Ten strictly correlated electrons in a harmonic dot

In the continuous plane, ten electrons have the angle-averaged density ρ of oscillator orbitals of unit length. By radial nodes and angular momentum, the occupations are 2 in (0, 0), 4 in (0, 1), 2 in (1, 0) and 2 in (0, 2). Pairs at distance d repel with w = 1/√(d² + 0.25). V is the least mean repulsion of any plan, a joint distribution of the 10 positions with density ρ.

Bounds on V are rounded outwards (lower ones down, upper ones up), and percentages come from the printed numbers unless stated otherwise.

A first bound uses only ∫r²ρ = 2·1 + 4·2 + 2·3 + 2·3 = 22. As Σ_{i<j} d² = 10Σ|r_i|² − |Σr_i|², the mean d² of the 45 pairs is at most (2/9)·22 ≈ 4.89, and since w is falling and convex in d², V is at least 45 times w at that d²: V ≥ 19.8.

Upper bounds. The mean number N(r) within r is 1, 2, … at r = 0.531, 0.788, 0.998, 1.18, 1.35, 1.51, 1.68, 1.88, 2.15. Cut ρ into 2000 thin annuli of equal weight, deal them into 200 equally likely configurations, optimize each one's angles and rotate it at random. Placing electrons at N(r) = t, 1 + t, 2 + t, … for 0 < t < 1 gives V ≤ 24.4102, the zigzag t, 2 − t, 2 + t, 4 − t, 4 + t, … gives 24.3642, and annealing the deal gives 24.3478 (6 s).

Lower bounds. Suppose w ≥ g = u(r) + u(r′) + Σ_{l≤L} K_l(r, r′) cos lθ at all radii and mutual angles θ, where each kernel K_l is positive semidefinite. Summed over all pairs and self-pairs, its term is a sum of squared multipole moments, which average at least those of ρ (zero for l > 0). So V ≥ 9∫ρu + ½∬ρρK₀ − ½Σ∫ρK_l(r, r). A semidefinite program finds g in 18 radial splines, and interval arithmetic checks it everywhere, lowering it slightly where needed. Gaps to the best plan are relative to its repulsion:
L | unknowns | V ≥ | gap | time | g at r = r′ = 1.3
0 | 171 | 18.0146 | 26% | 5 s | 0.378
1 | 342 | 22.3866 | 8.1% | 9 s | 0.522 + 0.199 cos θ
2 | 513 | 23.7381 | 2.5% | 10 s | 0.598 + 0.307 cos θ + 0.087 cos 2θ
3 | 684 | 24.1863 | 0.66% | 8 s | 0.639 + 0.367 cos θ + 0.132 cos 2θ + 0.039 cos 3θ
4 | 855 | 24.3056 | 0.17% | 11 s | 0.662 + 0.400 cos θ + 0.158 cos 2θ + 0.058 cos 3θ + 0.015 cos 4θ
6 | 1197 | 24.3276 | 0.083% | 12 s | 0.673 + 0.417 cos θ + 0.172 cos 2θ + 0.069 cos 3θ + 0.023 cos 4θ + 0.005 cos 5θ
8 | 1539 | 24.3279 | 0.082% | 20 s | 0.672 + 0.416 cos θ + 0.171 cos 2θ + 0.069 cos 3θ + 0.023 cos 4θ + 0.005 cos 5θ
Terms of g under 0.0005 in size are left out.

So 24.3279 ≤ V ≤ 24.3478. What follows is uncertified. In the best plan, multipole fluctuations account for 6% of the unrounded gap (l = 0), 5% (l = 1), 15% (l = 2), 8% (l = 3), 4% (l = 4) and 3% (l = 5). The rest is any other l, w − g on the plan's pairs, and discretization.

The bound's derivative approximates the Kantorovich potential v = δV/δρ; a trap −v would balance the repulsion. The last three columns are averages over the best plan, for an electron at r and for the count within r:
r | N(r) | ρ | v − v(2.6) | outward force | distance to nearest neighbour | count's variance
0.23 | 0.21 | 1.2 | 3.48 | 0.48 | 0.99 | 0.16
0.4 | 0.60 | 1.1 | 3.37 | 0.78 | 0.98 | 0.24
0.69 | 1.59 | 0.93 | 3.08 | 1.2 | 1.0 | 0.24
0.91 | 2.56 | 0.84 | 2.78 | 1.5 | 1.0 | 0.29
1.1 | 3.54 | 0.80 | 2.47 | 1.8 | 1.1 | 0.33
1.3 | 4.70 | 0.74 | 2.11 | 1.9 | 1.1 | 0.68
1.4 | 5.31 | 0.70 | 1.92 | 1.9 | 1.1 | 0.21
1.6 | 6.52 | 0.58 | 1.54 | 1.9 | 1.2 | 0.28
1.8 | 7.61 | 0.44 | 1.18 | 1.8 | 1.3 | 0.39
2 | 8.50 | 0.30 | 0.837 | 1.6 | 1.4 | 0.29
2.3 | 9.37 | 0.14 | 0.384 | 1.4 | 1.5 | 0.23
2.6 | 9.78 | 0.052 | 0 | 1.2 | 1.7 | 0.17

How closely the rounded series for g follow w at r = r′ = 1.3 (rounded and not yet lowered, they can slightly exceed it):
θ | w | L = 1 | L = 2 | L = 4 | L = 8
15° | 1.655 | 0.714 | 0.970 | 1.234 | 1.283
30° | 1.193 | 0.694 | 0.907 | 1.080 | 1.102
45° | 0.898 | 0.663 | 0.815 | 0.889 | 0.891
60° | 0.718 | 0.622 | 0.708 | 0.718 | 0.717
75° | 0.602 | 0.574 | 0.602 | 0.595 | 0.599
90° | 0.525 | 0.522 | 0.511 | 0.519 | 0.524
105° | 0.471 | 0.470 | 0.443 | 0.470 | 0.472
120° | 0.434 | 0.423 | 0.401 | 0.434 | 0.434
150° | 0.391 | 0.350 | 0.376 | 0.387 | 0.390
180° | 0.378 | 0.323 | 0.378 | 0.377 | 0.376

Each program's dual is a relaxed pair distribution. In any plan 10 + 2⟨Σ_{i<j} cos lθ⟩ is a mean square, but these distributions need to keep it nonnegative only for l ≤ L:
l | L = 1 | L = 2 | L = 4 | L = 8 | plan
1 | 0.4 | 0.1 | 0.2 | 0.2 | 0.1
2 | −75 | 1.8 | 0.3 | 0.2 | 0.2
3 | 36 | −64 | 5 | 4 | 4
4 | 81 | 43 | 2.7 | 4 | 2.1
5 | −28 | 13 | −26 | 0.9 | 1.0
6 | −43 | 60 | 60 | 15 | 6

Some of the plan's configurations, as radii and angles from the outermost, with their repulsion before rounding:
2.5 at 0°, 2.1 at 138°, 1.8 at 212°, 1.8 at 284°, 1.3 at 93°, 1.2 at 39°, 1.0 at 332°, 0.92 at 167°, 0.84 at 249°, 0.16 at 60°: repulsion 24.1
2.6 at 0°, 2.1 at 150°, 1.7 at 288°, 1.7 at 220°, 1.4 at 46°, 1.3 at 101°, 1.0 at 340°, 0.88 at 171°, 0.73 at 258°, 0.28 at 66°: repulsion 24.1
2.5 at 0°, 2.0 at 130°, 1.7 at 68°, 1.6 at 221°, 1.5 at 272°, 1.2 at 322°, 1.1 at 174°, 0.91 at 22°, 0.69 at 106°, 0.37 at 251°: repulsion 24.4
2.3 at 0°, 2.0 at 116°, 1.7 at 266°, 1.5 at 214°, 1.5 at 61°, 1.3 at 165°, 1.2 at 314°, 0.80 at 13°, 0.62 at 108°, 0.44 at 245°: repulsion 24.6
2.1 at 0°, 2.0 at 108°, 1.9 at 261°, 1.4 at 209°, 1.4 at 56°, 1.4 at 159°, 1.3 at 309°, 0.71 at 5°, 0.59 at 112°, 0.50 at 245°: repulsion 24.7